Choosing moments to bound the energy of a seven-site cluster with 10 bonds in the Hubbard model

The seven sites have one orbital each, and the 10 bonds are 1–2–…–7, 1–5, 2–6, 2–7 and 4–7. The Hamiltonian is H = −t Σ hᵢⱼ + Σ εᵢnᵢ + U Σ nᵢ↑nᵢ↓, where hᵢⱼ = Σσ (c†ᵢσ cⱼσ + h.c.) hops along a bond. Here t = 1 and U = 12, so energies are in units of t. The site energy εᵢ is 3 on sites 4 and 5, and 0 elsewhere.

E₀ is the lowest energy of this finite lattice model with four electrons. Which of nine families of constraints raise a lower bound on it most cheaply?

Bounds are rounded outwards (lower ones down, upper ones up). Unless stated otherwise, gaps and percentages come from the printed numbers.

The one-electron levels are −2.596, −0.473, −0.285, 0.778, 1.096, 2.973 and 4.507, so four free electrons close a shell below a gap of 0.188, at a total of −6.14. With the interaction, the best determinant found, which breaks spin symmetry with |n↑ − n↓| up to 0.86, gives E₀ ≤ −3.1180, and a Lanczos vector of spin 0 over 441 determinants gives E₀ ≤ −3.9532. Their difference, 0.8352, serves as the correlation energy.

A ground state makes the matrix ⟨A†B⟩ positive semidefinite for A, B in any list of operators, and has ⟨A†(Σnᵢ − 4)⟩ = 0, so the least ⟨H⟩ under these conditions is a lower bound. The first list has 1, cᵢσ, nᵢ, nᵢ↑nᵢ↓, cᵢ↑cᵢ↓, the spins Sᵢ and their adjoints. Averaging over spin rotations and the symmetry (1↔3, 4↔5, 6↔7) leaves 89 unknown moments, and the bound is −6.1374, which up to rounding is no better than dropping the interaction. No state has the optimal moments found. They make site 6 empty, single and double with probabilities p₀ = 0.137, p₁ = 0.863 and p₂ = 0.000, for which Cauchy–Schwarz limits √(⟨h₂₆⟩² + ⟨h₅₆⟩² + ⟨h₆₇⟩²) to √(8p₁)(√p₀ + √p₂) = 0.97, yet they have √(0.686² + 0.270² + 1.727²) = 1.88.

At site 4 the equations of motion are
  [c₄↑, H] = 3c₄↑ − c₃↑ − c₅↑ − c₇↑ + 12n₄↓c₄↑,
  [n₄↓c₄↑, H] = 15n₄↓c₄↑ − (n₄↓c₃↑ − S⁻₄c₃↓ + c†₃↓c₄↑c₄↓) − (n₄↓c₅↑ − S⁻₄c₅↓ + c†₅↓c₄↑c₄↓) − (n₄↓c₇↑ − S⁻₄c₇↓ + c†₇↓c₄↑c₄↓).
They suggest some of these nine candidates, each taken together with adjoints, spin-rotated images and i ↔ j:
- Hubbard operators: nᵢ↓cᵢ↑ on the 7 sites
- bond hops: c†ᵢσ cⱼσ′ on the 10 bonds
- spin-dressed electrons: Sᶻᵢcⱼ↑ + S⁻ᵢcⱼ↓ on the 10 bonds
- pair-dressed holes: c†ⱼ↓cᵢ↑cᵢ↓ on the 10 bonds
- spin-dressed Hubbard operators: Sᶻᵢ(nⱼ↓ − ½)cⱼ↑ + S⁻ᵢ(nⱼ↑ − ½)cⱼ↓ on the 10 bonds
- distant spin dressings: Sᶻᵢcₖ↑ + S⁻ᵢcₖ↓ on the 11 pairs i, k two bonds apart
- two-site density matrices: ρ ⪰ 0 on the 10 bonds
- three-site density matrices: ρ ⪰ 0 on the 18 connected triples
- stationarity conditions: ⟨[H, A†B]⟩ = 0, true of any eigenstate, for A and B of the form cᵢ↑ or nᵢ↓cᵢ↑

Each round tries every candidate left. The table gives the share of the remaining gap that it closes, and in brackets the moments that it adds. Of those that close at least 2% and a third of the round's largest share, the best per added moment is kept. A row ends when its family is kept. We stop after six rounds. Figures for sets whose bounds aren't printed use unrounded values.

candidate | round 1 | round 2 | round 3 | round 4 | round 5 | round 6
Hubbard operators | 66% (33)
bond hops | 46% (169) | 14% (159) | 8% (129) | 10% (98) | 12% (98) | 3% (59)
spin-dressed electrons | 0% (151) | 69% (182)
pair-dressed holes | 42% (136) | 9% (176) | 13% (276) | 17% (355) | 8% (474) | 18% (351)
spin-dressed Hubbard operators | 0% (185) | 47% (182) | 37% (248) | 48% (402)
distant spin dressings | 0% (175) | 43% (201) | 53% (301)
two-site density matrices | 30% (16) | 15% (0) | 4% (0) | 6% (0) | 10% (0) | 0% (0)
three-site density matrices | 65% (661) | 70% (628) | 47% (524) | 40% (490) | 46% (386)
stationarity conditions | 0% (39) | 7% (29) | 3% (29) | 1% (29) | 3% (29) | 6% (15)

round | added | moments | largest block | seconds for the kept set | E₀ ≥ | gap/correlation energy
1 | Hubbard operators | 122 | 8 | 0.05 | −4.6937 | 89%
2 | spin-dressed electrons | 304 | 18 | 0.1 | −4.1849 | 28%
3 | distant spin dressings | 605 | 29 | 0.6 | −4.0619 | 13%
4 | spin-dressed Hubbard operators | 1007 | 39 | 1.1 | −4.0101 | 6.8%
5 | three-site density matrices | 1393 | 39 | 2.3 | −3.9838 | 3.7%
6 | stationarity conditions | 1408 | 39 | 2.3 | −3.9820 | 3.4%

The spin-dressed electrons work together with the Hubbard operators: they raise the bound by under 0.001 in round 1, but by 0.5088 in round 2. Once the spin-dressed electrons are in, the gain from three-site density matrices falls from 0.520 to 0.109. Leaving one family out of the final set multiplies its gap by 9.5 (Hubbard operators), 2.8 (spin-dressed electrons), 2.2 (distant spin dressings), 2.1 (spin-dressed Hubbard operators), 1.93 (three-site density matrices) and 1.06 (stationarity conditions).

Here are some uncertified moments of the optima found, beside the symmetry-averaged trial state's. Spin correlations are left out where the energy needn't fix them yet.

moment | round 1 | round 2 | round 6 | trial state
⟨n₁⟩ | 0.859 | 0.848 | 0.858 | 0.857
⟨n₂⟩ | 0.604 | 0.602 | 0.578 | 0.571
⟨n₄⟩ | 0.167 | 0.148 | 0.123 | 0.118
⟨n₆⟩ | 0.672 | 0.703 | 0.730 | 0.739
⟨n₁↑n₁↓⟩ | 0.004 | 0.004 | 0.003 | 0.003
⟨n₂↑n₂↓⟩ | 0.010 | 0.011 | 0.013 | 0.013
⟨n₄↑n₄↓⟩ | 0.0003 | 0.0003 | 0.0005 | 0.001
⟨n₆↑n₆↓⟩ | 0.007 | 0.011 | 0.013 | 0.013
⟨h₁₂⟩ | 0.770 | 0.566 | 0.493 | 0.486
⟨h₁₅⟩ | 0.596 | 0.522 | 0.467 | 0.452
⟨h₂₆⟩ | 0.628 | 0.749 | 0.796 | 0.805
⟨h₄₅⟩ | 0.079 | 0.107 | 0.102 | 0.098
⟨h₄₇⟩ | 0.461 | 0.462 | 0.408 | 0.403
⟨h₆₇⟩ | 1.101 | 0.870 | 0.839 | 0.822
⟨S₁·S₂⟩ | – | −0.074 | −0.056 | −0.044
⟨S₁·S₅⟩ | – | −0.015 | −0.017 | −0.017
⟨S₂·S₆⟩ | – | −0.120 | −0.131 | −0.134
⟨S₄·S₅⟩ | – | −0.006 | −0.002 | −0.001
⟨S₄·S₇⟩ | – | −0.022 | −0.014 | −0.015
⟨S₆·S₇⟩ | – | −0.253 | −0.315 | −0.331

With the multipliers checked in interval arithmetic, the families kept give −3.9820 ≤ E₀ ≤ −3.9532. For other values of U, here is the bracket with the first list and Hubbard operators, and the share of it that one more family closes.

U | −8 | −2 | 1 | 2 | 4 | 8 | 16
E₀ ≤ | −17.858 | −8.316 | −5.560 | −5.190 | −4.708 | −4.201 | −3.808
E₀ ≥ | −18.387 | −8.608 | −5.729 | −5.516 | −5.213 | −4.871 | −4.589
bond hops | 30% | 17% | 22% | 21% | 18% | 15% | 14%
spin-dressed electrons | 22% | 27% | 67% | 69% | 69% | 69% | 69%
pair-dressed holes | 40% | 27% | 23% | 16% | 13% | 11% | 7%
spin-dressed Hubbard operators | 18% | 12% | 20% | 20% | 26% | 39% | 53%
distant spin dressings | 5% | 22% | 70% | 64% | 57% | 48% | 39%
two-site density matrices | 12% | 4% | 13% | 11% | 12% | 14% | 15%
three-site density matrices | 69% | 55% | 62% | 63% | 64% | 68% | 70%
stationarity conditions | 6% | 2% | 6% | 4% | 5% | 6% | 7%